First stop band for sound in a laminate of four layers

Longitudinal waves cross an infinite laminate of period 1, obeying −(p u′)′ = λ w u with λ = (2πν)². Its layers have thicknesses d = 0.3, 0.3, 0.1 and 0.3, moduli p = 4, 1, 10 and 4, and densities w = 3, 8, 8 and 2. Bound the frequencies ν₁ and ν₂ at the edges of the first gap.

Bounds are rounded outwards (lower ones down, upper ones up). Percentages come from the printed numbers, and those after “at least” are rounded down.

The edges are the two lowest antiperiodic eigenvalues λⱼ = 1/xⱼ, and by Hadamard's theorem the period's transfer matrix has (2 + tr T)/4 = Π(1 − λxⱼ). A layer with r = d/p, m = wd and φ² = λrm multiplies (u, pu′) by [[cos φ, r sin φ/φ], [−λm sin φ/φ, cos φ]]. The running product T is a power series with exact rational coefficients, shown here cut short and rounded:

through layer | r | m | T₁₁ | T₁₂ | T₂₁ | T₂₂
1 | 0.075 | 0.9 | 1 − 0.03375λ + 0.00018984λ² | 0.075 − 0.00084375λ | −0.9λ + 0.010125λ² | 1 − 0.03375λ + 0.00018984λ²
2 | 0.3 | 2.4 | 1 − 0.66375λ + 0.069377λ² | 0.375 − 0.073969λ | −3.3λ + 0.703125λ² | 1 − 0.57375λ + 0.057565λ²
3 | 0.01 | 0.8 | 1 − 0.70075λ + 0.079110λ² | 0.385 − 0.081220λ | −4.1λ + 1.2484λ² | 1 − 0.87775λ + 0.11944λ²
4 | 0.075 | 0.6 | 1 − 1.0308λ + 0.19090λ² | 0.46 − 0.15628λ | −4.7λ + 1.7656λ² | 1 − 1.1313λ + 0.18974λ²

The full, unrounded product has
(2 + tr T)/4 ≈ 1 − 0.5405 λ + 0.09515816 λ² − 0.006609299 λ³ + 0.0002428129 λ⁴ − 5.498745×10⁻⁶ λ⁵ + …

The xⱼ are the Green's operator's eigenvalues, all positive, and Newton's identities give its traces sₙ = Σ xⱼⁿ:
s₁ = Σr Σm/4 = 0.46×4.7/4 = 0.5405
s₂ ≈ 0.5405 s₁ − 0.09515816 × 2 ≈ 0.1018239
s₃ ≈ 0.5405 s₂ − 0.09515816 s₁ + 0.006609299 × 3 ≈ 0.02343073
s₄ ≈ 0.5405 s₃ − 0.09515816 s₂ + 0.006609299 s₁ − 0.0002428129 × 4 ≈ 0.005576009
s₅ ≈ 0.5405 s₄ − 0.09515816 s₃ + 0.006609299 s₂ − 0.0002428129 s₁ + 5.498745×10⁻⁶ × 5 ≈ 0.001353446

Since x₁ ≤ s₁, ν₁ ≥ 0.216 (Lyapunov, Krein). The ratio sₙ/sₙ₋₁ bounds x₁ from below, being a weighted mean of the xⱼ. Likewise the roots of (s₃ − xs₂)(s₅ − xs₄) = (s₄ − xs₃)² are Ritz values, and bound x₁ and x₂ from below. From these s₂ to s₅, x² − 0.381592x + 0.0330469 ≈ 0, so x₁ ≥ 0.24872 and x₂ ≥ 0.132. Each leaves less of s₅ for the other: x₁⁵ + x₂⁵ ≤ s₅, with x₂ ≤ x₁, gives x₁ ≤ 0.26527 and x₂ ≤ 0.210. The exact traces confirm all four. Without rounding, in terms of ν = 1/(2π√x), and ending at other traces, against a true gap of about 0.05766 (uncertified, from the roots of 2 + tr T):

last trace | ν₁ | ν₂ | share of the gap proved
1 | ≥ 0.216 | ≥ 0.306 | none
2 | [0.281, 0.367] | ≥ 0.335 | none
3 | [0.297, 0.332] | ≥ 0.336 | 6.94%
4 | [0.304, 0.326] | [0.340, 0.862] | 24.3%
5 | [0.309, 0.320] | [0.347, 0.437] | 46.8%
6 | [0.3125, 0.3145] | [0.362, 0.380] | 82.4%
7 | [0.31326, 0.31348] | [0.3695, 0.3722] | 97.2%
8 | [0.313346, 0.313368] | [0.37080, 0.37118] | 99.6%
9 | [0.3133543, 0.3133567] | [0.370985, 0.371041] | 99.9%

Nine traces take 55 ms and forbid 0.3133567 < ν < 0.370985, a band 17% as wide as its central frequency. By their upper bounds, the two edges supply at least 47% and 34% of s₁, and 73% and 26% of s₃. The travel time is Σ√(rm) ≈ 0.260 + 0.849 + 0.0894 + 0.212, so Bragg's condition gives ν ≈ 0.355, inside the gap.